Which solvable potential comes closest to a Woods–Saxon well?

In the continuum in three dimensions, H = −21∇² + V(r), in MeV and fm, with V(r) = −50/(1 + e^((r − 5.5)/0.8)). With n radial nodes, bound the levels (n = 0, ℓ = 0), (n = 1, ℓ = 0), (n = 1, ℓ = 1) and (n = 2, ℓ = 0) by pointwise comparison with solvable potentials. Errors, in brackets, are relative to the binding energy.

Bounds are rounded outwards (lower ones down, upper ones up). Errors and the gap come from the printed numbers.

Let U be V plus the centrifugal term. If U − W ≥ c everywhere, min–max puts each level above c plus W's level, and U − W ≤ c puts it below. Each c is proved in interval arithmetic, for rounded parameters. Only some of the forms tried are listed. On each side the last is the best, leaving aside any that barely improves on a simpler one. Errors are measured from the middle of the node count's interval.

For n = 0, ℓ = 0, U = −50/(1 + e^((r − 5.5)/0.8)), and a validated node count gives −41.32 < E < −41.31.
- The Coulomb form, W = 21[s(s − 1)/r² − b/r], has the level 21[−b²/(2n + 2s)²]. With s = 1 and b = 0.712: W = −14.952/r and U − W ≥ −43.01, tightest at r ≈ 2.8. Adding 21[−(0.712/2)²] ≈ −2.66 gives E ≥ −45.7 (11%).
- The Pöschl–Teller form, W = 21[α²s(s − 1)/sinh²(αr) − α²b(b + 1) sech²(αr)], has the level 21[−α²(b − s − 2n)²] if b > s + 2n. With α = 0.1, s = 1 and b = 15.2: W = −51.7104 sech²(0.1r) and U − W ≥ −0.59, tightest at r ≈ 3.1. Adding 21[−(0.1·14.2)²] ≈ −42.34 gives E ≥ −43.0 (4.1%).
- From below, the search found no gain from moving s away from 1 in the Coulomb form.
- The oscillator form, W = 21[s(s − 1)/r² + b²r²], has the level 21[b(4n + 2s + 1)]. With s = 1 and b = 0.21: W = 0.9261r² and U − W ≤ −49.94, tightest at r ≈ 0 and 6.4. Adding 21[0.21·3] ≈ 13.23 gives E ≤ −36.7 (11%).
- Pseudoharmonic, with s = 1.35 and b = 0.226: W = 9.9225/r² + 1.072596r² and U − W ≤ −56.05, tightest at r ≈ 1.8 and 6.2. Adding 21[0.226·3.7] ≈ 17.56 gives E ≤ −38.4 (7.1%).
- The trigonometric Rosen–Morse form, W = 21[s(s − 1)α²/sin²(αr) − bα cot(αr)], has the level 21[−b²/(2n + 2s)² + α²(n + s)²] inside a wall at π/α. With α = 0.54, s = 1.32 and b = 0.413: W = 2.58660864/sin²(0.54r) − 4.68342 cot(0.54r) and U − W ≤ −50.08, tightest at r ≈ 1.7 and 4.3. Adding 21[0.7128² − (0.413/2.64)²] ≈ 10.16 gives E ≤ −39.9 (3.4%).
The gap is 7.5%. This is how far the two best curves lie from U:
r | 0.76 | 1.6 | 2.6 | 3.8 | 5
probability inside r | 2% | 16% | 49% | 84% | 98%
Pöschl–Teller, below | 2.14 | 1.38 | 0.25 | 0.83 | 8.69
trigonometric Rosen–Morse, above | 5.27 | 0.01 | 0.49 | 0.32 | 6.56

For n = 1, ℓ = 0, U = −50/(1 + e^((r − 5.5)/0.8)), and a validated node count gives −23.66 < E < −23.65.
- Coulomb, with s = 1 and b = 2.34: W = −49.14/r and U − W ≥ −32.18, tightest at r ≈ 3.4. Adding 21[−(2.34/4)²] ≈ −7.19 gives E ≥ −39.4 (67%).
- Pöschl–Teller, with α = 0.15, s = 1 and b = 10.8: W = −60.2154 sech²(0.15r) and U − W ≥ −0.52, tightest at r ≈ 4.0 and ∞. Adding 21[−(0.15·7.8)²] ≈ −28.75 gives E ≥ −29.3 (24%).
- Oscillator, with s = 1 and b = 0.209: W = 0.917301r² and U − W ≤ −49.82, tightest at r ≈ 0 and 6.4. Adding 21[0.209·7] ≈ 30.723 gives E ≤ −19.0 (20%).
- Trigonometric Rosen–Morse, with α = 0.46, s = 1.48 and b = 0.946: W = 3.15673344/sin²(0.46r) − 9.13836 cot(0.46r) and U − W ≤ −46.23, tightest at r ≈ 1.3 and 5.2. Adding 21[1.1408² − (0.946/4.96)²] ≈ 26.57 gives E ≤ −19.6 (17%).
- Pseudoharmonic, with s = 1.12 and b = 0.218: W = 2.8224/r² + 0.998004r² and U − W ≤ −53.08, tightest at r ≈ 1.3 and 6.3. Adding 21[0.218·7.24] ≈ 33.14 gives E ≤ −19.9 (16%).

For n = 1, ℓ = 1, U = −50/(1 + e^((r − 5.5)/0.8)) + 42/r², and a validated node count gives −14.30 < E < −14.29.
- Pöschl–Teller, with α = 0.17, s = 2 and b = 9.96: W = 1.2138/sinh²(0.17r) − 66.25017504 sech²(0.17r) and U − W ≥ −0.07, tightest at r ≈ 4.2 and ∞. Adding 21[−(0.17·5.96)²] ≈ −21.56 gives E ≥ −21.7 (52%).
- The Morse form, W = 21[α²b²(e^(−2α(r − s)) − 2e^(−α(r − s)))], has the level 21[−α²(b − n − ½)²] if b > n + ½, on the whole line, which only lowers it. With α = 0.38, s = 2.69 and b = 4.01: W = 48.76129524[e^(−0.76(r − 2.69)) − 2e^(−0.38(r − 2.69))] and U − W ≥ −0.14, tightest at r ≈ 1.2, 4.4 and ∞. Adding 21[−(0.38·2.51)²] ≈ −19.10 gives E ≥ −19.3 (35%).
- Oscillator, with s = 2 and b = 0.209: W = 42/r² + 0.917301r² and U − W ≤ −49.82, tightest at r ≈ 0 and 6.4. Adding 21[0.209·9] ≈ 39.50 gives E ≤ −10.3 (28%).
- Trigonometric Rosen–Morse, with α = 0.37, s = 2.66 and b = 2.2: W = 12.69440844/sin²(0.37r) − 17.094 cot(0.37r) and U − W ≤ −47.96, tightest at r ≈ 1.9 and 5.6. Adding 21[1.3542² − (2.2/7.32)²] ≈ 36.61 gives E ≤ −11.3 (21%).
- Pseudoharmonic, with s = 2.26 and b = 0.231: W = 59.7996/r² + 1.120581r² and U − W ≤ −58.21, tightest at r ≈ 2.1 and 6.1. Adding 21[0.231·9.52] ≈ 46.18 gives E ≤ −12.0 (16%).

For n = 2, ℓ = 0, U = −50/(1 + e^((r − 5.5)/0.8)), and a validated node count gives −5.151 < E < −5.150.
- Pöschl–Teller, with α = 0.19, s = 1 and b = 9.45: W = −74.86427025 sech²(0.19r) and U − W ≥ −0.044, tightest at r ≈ 4.4 and ∞. Adding 21[−(0.19·4.45)²] ≈ −15.012 gives E ≥ −15.06 (192%).
- Pseudoharmonic, with s = 1.06 and b = 0.215: W = 1.3356/r² + 0.970725r² and U − W ≤ −52.008, tightest at r ≈ 1.1 and 6.3. Adding 21[0.215·11.12] ≈ 50.207 gives E ≤ −1.80 (65%).

By these comparisons, the step from (n = 1, ℓ = 1) up to (n = 2, ℓ = 0) is between −4 and 18, which leaves their order open.